Which of P, Q, G, T1 and T2 are needed: 8 electrons in 6 orbitals of the anion C=NN[CH-]C with its H6–C1–N2–N3 dihedral at 55°

The anion C₃H₇N₂⁻ (SMILES C=NN[CH-]C, with its heavy atoms numbered from the left), turned about its C1–N2 bond so that the dihedral H6–C1–N2–N3 is 55° (from 2°). Bond lengths in Å: C1–N2, N2–N3 1.30. We keep 8 electrons in 6 delocalized RHF/6-31G orbitals, named by their main parts, and freeze the other 32. Filled in the mean field: 1 = σ(C1–N2), 2 = π(N2–N3) + π(C1–N2), 3 = π(N2–N3) + sp(C4) − π(C1–N2), 4 = π(N2–N3) − sp(C4) − π(C1–N2). Empty: 5 = π*(C1–N2–N3), 6 = σ*(C1–N2).

H = Σ h_pq E_pq + ½ Σ (pq|rs)(E_pq E_rs − δ_qr E_ps), where E_pq = a_p†a_q + b_p†b_q, and a and b annihilate up and down electrons. Our bounds are for this finite model, defined by these rounded integrals, with h_pq = h_qp, (pq|rs) = (qp|rs) = (rs|pq) and all others zero. Repulsion integrals under 12 were replaced by their mean field. All energies are in millihartree.
h11 = −3682, h22 = −2759, h33 = −2287, h44 = −2035, h55 = −2452, h66 = −2272, h16 = 195, h23 = 123, h24 = −119, h25 = 155, h34 = −205, h35 = −243, h45 = 82
(11|11) = 813, (11|22) = 412, (11|33) = 357, (11|44) = 282, (11|55) = 513, (11|66) = 716, (22|22) = 468, (22|33) = 331, (22|44) = 293, (22|55) = 432, (22|66) = 386, (33|33) = 333, (33|44) = 330, (33|55) = 343, (33|66) = 348, (44|44) = 356, (44|55) = 292, (44|66) = 282, (55|55) = 488, (55|66) = 497, (66|66) = 690
(12|12) = 28, (13|13) = 27, (15|15) = 29, (16|16) = 163, (23|23) = 78, (24|24) = 42, (25|25) = 97, (26|26) = 12, (34|34) = 135, (35|35) = 75, (36|36) = 15, (45|45) = 66, (56|56) = 33
(11|16) = −69, (11|23) = −115, (11|25) = −91, (11|34) = 112, (11|35) = 46, (11|45) = −75, (22|16) = −63, (22|23) = 23, (22|24) = 70, (22|34) = 41, (22|35) = 90, (22|45) = 28, (44|23) = 29, (44|25) = 18, (44|34) = −56, (44|35) = −19, (44|45) = 30, (55|16) = −69, (55|23) = −47, (55|24) = 29, (55|25) = −58, (55|34) = 65, (55|35) = 69, (55|45) = −24, (66|16) = −32, (66|23) = −108, (66|24) = −14, (66|25) = −74, (66|34) = 116, (66|35) = 23, (66|45) = −86
(12|13) = −25, (12|15) = −18, (12|56) = 27, (13|14) = 12, (13|46) = 12, (13|56) = −26, (15|26) = 17, (15|36) = −15, (15|56) = −16, (16|24) = −26, (16|25) = 66, (16|34) = 32, (16|35) = −73, (16|45) = −31, (23|24) = 31, (23|25) = 58, (23|34) = −49, (23|45) = 60, (24|25) = 18, (24|35) = 43, (24|45) = 27, (25|34) = 16, (25|35) = −28, (25|45) = 18, (34|45) = −69, (35|45) = 29, (46|56) = −12

We want the energy E of the lowest singlet to within 0.4. In which order should the standard conditions be added, and which make others redundant? The variational 2-RDM (two-electron reduced density matrix) lower bound, or bootstrap, is a semidefinite program. Its unknowns are the one- and two-body moments (expectation values), and it minimizes ⟨H⟩ under conditions that the true state meets. The moments that it finds, the minimizer, need not be those of any state. They can be taken real, and averaged over spin rotations and the changes of orbitals' signs that leave H unchanged. They obey the sum rules ⟨N⟩ = 8, ⟨E_pq N⟩ = 8⟨E_pq⟩ and ⟨S²⟩ = 0, with ⟨b_p†a_q S₊⟩ = 0 since S₊ = Σ a_p†b_p annihilates a singlet. The usual conditions are ⟨O†O⟩ ≥ 0 for every O that removes two electrons (the P condition), adds two (Q) or moves one (G), and each splits into a singlet and a triplet block by the spin of O. We start with Q alone. We leave aside doublet T2, which is by far the largest block. At each step we try several further conditions, and keep the cheapest that meets the target, or else the cheapest that gains at least half as much as the best.

For orbital 1, say, α1 = a1†a1, β1 = b1†b1, α1′ = 1 − α1, n1 = E11, m1 = 2 − n1, S1 is its spin, and z1 and d1 project on zero and double occupation. A configuration lists the number of electrons in each orbital. The upper bound comes from a trial state, here the lowest singlet eigenvector, at −12207.934. Its main configurations, with their weights rounded down, are 222200 95.8%, 222020 0.72%, 220220 0.71%, 202220 0.57%, 221120 0.47%, 121211 0.40%. Numbers are computed in floating point unless they are called proved. Proved bounds are rounded outwards. Unproved energies and gains can be off by 1 in their last digit, as we round them so that they add up. Working uses the printed numbers, an expectation value given without working uses the unrounded moments, and a 0 may be a small number rounded.

Step 1. Q alone gives −12414.725, which leaves a gap of 206.791. We show a few of the moments, rounded, in units of 10⁻³. We mostly pick ones that differ a lot from the trial state's, or that a test below depends on.
moment | meaning | trial state | minimizer
d5 | π*(C1–N2–N3) doubly occupied | 28 | −858
d6 | σ*(C1–N2) doubly occupied | 3 | −951
n5n6 | electrons in π*(C1–N2–N3) times electrons in σ*(C1–N2) | 9 | 1934
S4·S6 | spin correlation of orbital 4 and σ*(C1–N2) | 0 | −57
S5·S6 | spin correlation of π*(C1–N2–N3) and σ*(C1–N2) | −3 | −1388
E61E52 | electrons from σ(C1–N2) to σ*(C1–N2) and from orbital 2 to π*(C1–N2–N3) | −96 | −536
E61E53 | electrons from σ(C1–N2) to σ*(C1–N2) and from orbital 3 to π*(C1–N2–N3) | 118 | 605
Against the trial state, the minimizer changes the terms of H that move no electrons by −69.23. Among the others, it saves most on moving two electrons from σ(C1–N2) and orbital 3 to π*(C1–N2–N3) and σ*(C1–N2) (−71.78), then two electrons from σ(C1–N2) and orbital 2 to π*(C1–N2–N3) and σ*(C1–N2) (−58.44), then an electron from orbital 4 to π*(C1–N2–N3) (−56.27).
With K = n5 + n6 electrons excited, ⟨K(K − 1)⟩/⟨K⟩ would be 1 for double excitations alone. It is 1.00 in the trial state and 1.32 in the minimizer, whose excitations come in larger bunches.

To find the numbered tests, we scan thousands of simple inequalities at the minimizer, and pick a few that it breaks, favouring short ones with a large estimated gain.

(1) This tests a diagonal element of P on σ*(C1–N2), with u = a6b6.
⟨u†u⟩ = ⟨α6β6⟩ = ⟨d6⟩ = −951, which is impossible. The trial state gives 3.4.

Erdahl's T1 condition is ⟨O†O + OO†⟩ ≥ 0 for any sum O of products of three annihilators. The three-body terms cancel. T2 is like T1, but for products of a creator followed by two annihilators. Doublet or quartet limits O to that spin.
A condition's cost is its number of Lagrange multipliers: one for an equation or inequality, and r(r + 1)/2 for each spin block with r rows, which makes 2034 for P, Q and G. Its least eigenvalue is that of its matrix at the current minimizer, in the moments' units, with a row for each distinct product of operators. Its gain is the rise in the bound when we add it and solve again.
condition | cost | least eigenvalue | gain
singlet P | 231 | −961 | 118.253
triplet P | 120 | 0 | 0.000
singlet G | 666 | −1960 | 202.742
triplet G | 666 | −980 | 119.701
doublet T1 | 2485 | −981 | 192.679
quartet T1 | 210 | 0 | 0.000
quartet T2 | 4095 | −981 | 193.303
We keep singlet P, and the gap falls to 88.538.

Step 2.
moment | meaning | trial state | minimizer
m1n5 | holes in σ(C1–N2) times electrons in π*(C1–N2–N3) | 10 | 157
m1n6 | holes in σ(C1–N2) times electrons in σ*(C1–N2) | 22 | 156
n5n6 | electrons in π*(C1–N2–N3) times electrons in σ*(C1–N2) | 9 | 160
E61² | a pair from σ(C1–N2) to σ*(C1–N2) | −114 | −377
E61E53 | electrons from σ(C1–N2) to σ*(C1–N2) and from orbital 3 to π*(C1–N2–N3) | 118 | 562
⟨K(K − 1)⟩/⟨K⟩ is 2.57, against 1.00 in the trial state.

(2) This tests the amplitude for moving a pair from σ(C1–N2) to σ*(C1–N2) with the G operators u = a1†a6, v = a2†a5 and w = b6†b1.
⟨u†u⟩ = ⟨α1′α6⟩ = ⟨¼ m1n6 − ⅓ S1·S6⟩ = ¼(156) − ⅓(−1) ≈ 39
⟨v†v⟩ = ⟨α2′α5⟩ = ⟨¼ m2n5 − ⅓ S2·S5⟩ = ¼(53) − ⅓(−1) ≈ 13.6
⟨w†w⟩ = ⟨β1β6′⟩ = ⟨1 − ½ m1 − ½ n6 + ¼ m1n6 − ⅓ S1·S6⟩ = 1000 − ½(79) − ½(79) + ¼(156) − ⅓(−1) ≈ 960
⟨u†v⟩ = ⟨−a2†a6†a5a1⟩ = ⟨−⅙ E21E65 + ⅙ E61E25⟩ = −⅙(0) + ⅙(0) = 0
⟨u†w⟩ = ⟨a6†b6†b1a1⟩ = ⟨½ E61²⟩ = ½(−377) = −188.5
⟨v†w⟩ = ⟨a5†b6†b1a2⟩ = ⟨⅙ E51E62 + ⅓ E61E52⟩ = ⅙(205) + ⅓(−435) ≈ −111
For O = 4u + 4v + w, ⟨O†O⟩ = 16(39) + 16(13.6) + 960 + 32(0) + 8(−188.5) + 8(−111) ≈ −594, which is impossible. The trial state gives 700.

(3) This tests the amplitude for moving two electrons from σ(C1–N2) and orbital 3 to π*(C1–N2–N3) and σ*(C1–N2) with the T1 operators u = b1a3a6, v = a1a2b6 and w = a5a6b6, writing (u,v) for ⟨u†v + vu†⟩.
(u,u) = ⟨β1α3α6 + β1′α3′α6′⟩ = ⟨½ n6 + ¼ m1m3 − ¼ m1n6 − ¼ m3n6 − ⅓ S1·S3 − ⅓ S1·S6 + ⅓ S3·S6⟩ = ½(79) + ¼(84) − ¼(156) − ¼(84) − ⅓(−1) − ⅓(−1) + ⅓(1) = 1.5
(v,v) = ⟨α1α2β6 + α1′α2′β6′⟩ = ⟨½ n6 + ¼ m1m2 − ¼ m1n6 − ¼ m2n6 + ⅓ S1·S2 − ⅓ S1·S6 − ⅓ S2·S6⟩ = ½(79) + ¼(50) − ¼(156) − ¼(49) + ⅓(−1) − ⅓(−1) − ⅓(1) ≈ 0.4
(w,w) = ⟨α5α6β6 + α5′α6′β6′⟩ = ⟨1 − ½ n5 − n6 + d6 + ½ n5n6⟩ = 1000 − ½(110) − 79 + 39 + ½(160) = 985
(u,v) = 0
(u,w) = ⟨a5†b6†b1a3⟩ = ⟨⅙ E51E63 + ⅓ E61E53⟩ = ⅙(−272) + ⅓(562) = 142
(v,w) = ⟨a5†a6†a2a1⟩ = ⟨⅙ E51E62 − ⅙ E61E52⟩ = ⅙(205) − ⅙(−435) ≈ 107
For O = 6u + 5v − w, (O,O) = 36(1.5) + 25(0.4) + 985 + 60(0) − 12(142) − 10(107) = −1725, which is impossible. The trial state gives 602.

condition | cost | least eigenvalue | gain
triplet P | 120 | 0 | 0.000
singlet G | 666 | −240 | 85.144
triplet G | 666 | −5.1 | 1.472
doublet T1 | 2485 | −101 | 74.654
quartet T1 | 210 | 0 | 0.000
quartet T2 | 4095 | −103 | 75.583
The last addition has cut the gain of triplet G from 119.701 to 1.472. We keep singlet G, and the gap falls to 3.394.

Step 3. The unit is now 10⁻⁴.
moment | meaning | trial state | minimizer
z1 | σ(C1–N2) empty | 35 | 57
m1n5 | holes in σ(C1–N2) times electrons in π*(C1–N2–N3) | 101 | 192
m1n6 | holes in σ(C1–N2) times electrons in σ*(C1–N2) | 217 | 286
n5n6 | electrons in π*(C1–N2–N3) times electrons in σ*(C1–N2) | 94 | 206
E61² | a pair from σ(C1–N2) to σ*(C1–N2) | −1142 | −1477
⟨K(K − 1)⟩/⟨K⟩ is 1.30, against 1.00 in the trial state.

(4) This tests the amplitude for moving two electrons from σ(C1–N2) and π*(C1–N2–N3) to orbital 3 and σ*(C1–N2) with the T1 operators u = b1a5a6, v = a1b5a6 and w = a3a6b6.
(u,u) = ⟨β1α5α6 + β1′α5′α6′⟩ = ⟨½ m1 − ¼ m1n5 − ¼ m1n6 + ¼ n5n6 − ⅓ S1·S5 − ⅓ S1·S6 + ⅓ S5·S6⟩ = 10
(v,v) = ⟨α1β5α6 + α1′β5′α6′⟩ = ⟨½ m1 − ¼ m1n5 − ¼ m1n6 + ¼ n5n6 − ⅓ S1·S5 + ⅓ S1·S6 − ⅓ S5·S6⟩ = 7
(w,w) = ⟨α3α6β6 + α3′α6′β6′⟩ = ⟨½ m3 + d6 − ½ m3n6⟩ = 149
(u,v) = ⟨−a1†b5†b1a5⟩ = ⟨⅔ S1·S5⟩ = 19
(u,w) = ⟨a3†b6†b1a5⟩ = ⟨⅙ E31E65 + ⅓ E61E35⟩ = −48
(v,w) = ⟨−a3†b6†b5a1⟩ = ⟨−⅓ E31E65 − ⅙ E61E35⟩ = −22
For O = 4u − 3v + w, (O,O) = 16(10) + 9(7) + 149 − 24(19) + 8(−48) − 6(−22) = −336, which is impossible. The trial state gives 107.

(5) This tests the spins and occupations of σ(C1–N2), π*(C1–N2–N3) and σ*(C1–N2) with the T2 operators u = b1†a1a6 and v = b5†a5a6.
(u,u) = ⟨α1β1′α6 + α1′β1α6′⟩ = ⟨½ m1 − z1 + ⅔ S1·S6⟩ = ½(173) − 57 + ⅔(−45) = −0.5, which is already impossible
(v,v) = ⟨α5β5′α6 + α5′β5α6′⟩ = ⟨½ n5 − d5 + ⅔ S5·S6⟩ = ½(706) − 307 + ⅔(−40) ≈ 19.3
(u,v) = ⟨−a1†b5†b1a5⟩ = ⟨⅔ S1·S5⟩ = ⅔(29) ≈ 19.3
For O = 2u − v, (O,O) = 4(−0.5) + 19.3 − 4(19.3) ≈ −60, which is impossible. The trial state gives 15.2.

condition | cost | least eigenvalue | gain
triplet P | 120 | 0 | 0.000
triplet G | 666 | −45 | 1.928
doublet T1 | 2485 | −47 | 2.729
quartet T1 | 210 | 0 | 0.000
quartet T2 | 4095 | −52 | 3.059
The last addition has raised the gain of triplet G from 1.472 to 1.928. We keep quartet T2, and the gap falls to 0.335.

That meets the target. Have later blocks made earlier ones redundant? We try without each, as long as one of P, Q and G stays whole to keep the moments bounded.
without | cost saved | gap
singlet P | 231 | 0.428
singlet G | 666 | 12.955
quartet T2 | 4095 | 3.394
The target needs each of these.

T2′ extends T2 by letting each of its two squares add its own single annihilators, on any of the same orbitals, to O.
We are left with singlet Q, triplet Q, singlet P, singlet G and quartet T2, which cost 5343 and leave 0.335. For comparison, P, Q and G leave 1.466, and all nine blocks leave 0.293. Adding all of T2′ to those, at a cost of 30201, would leave 0.042.

For the conditions that we kept, the Lagrange multipliers write H as a constant plus terms with nonnegative expectation values (a sum-of-squares certificate, too long to print). Rounding them and the trial state, checking in exact arithmetic and rounding the result outwards proves −12208.269 ≤ E ≤ −12207.933.
Evaluating the certificate in the trial state shows where the remaining gap is, rounded so as to add up: 0.062 in singlet Q, 0.006 in triplet Q, 0.015 in singlet P, 0.194 in singlet G and 0.058 in quartet T2.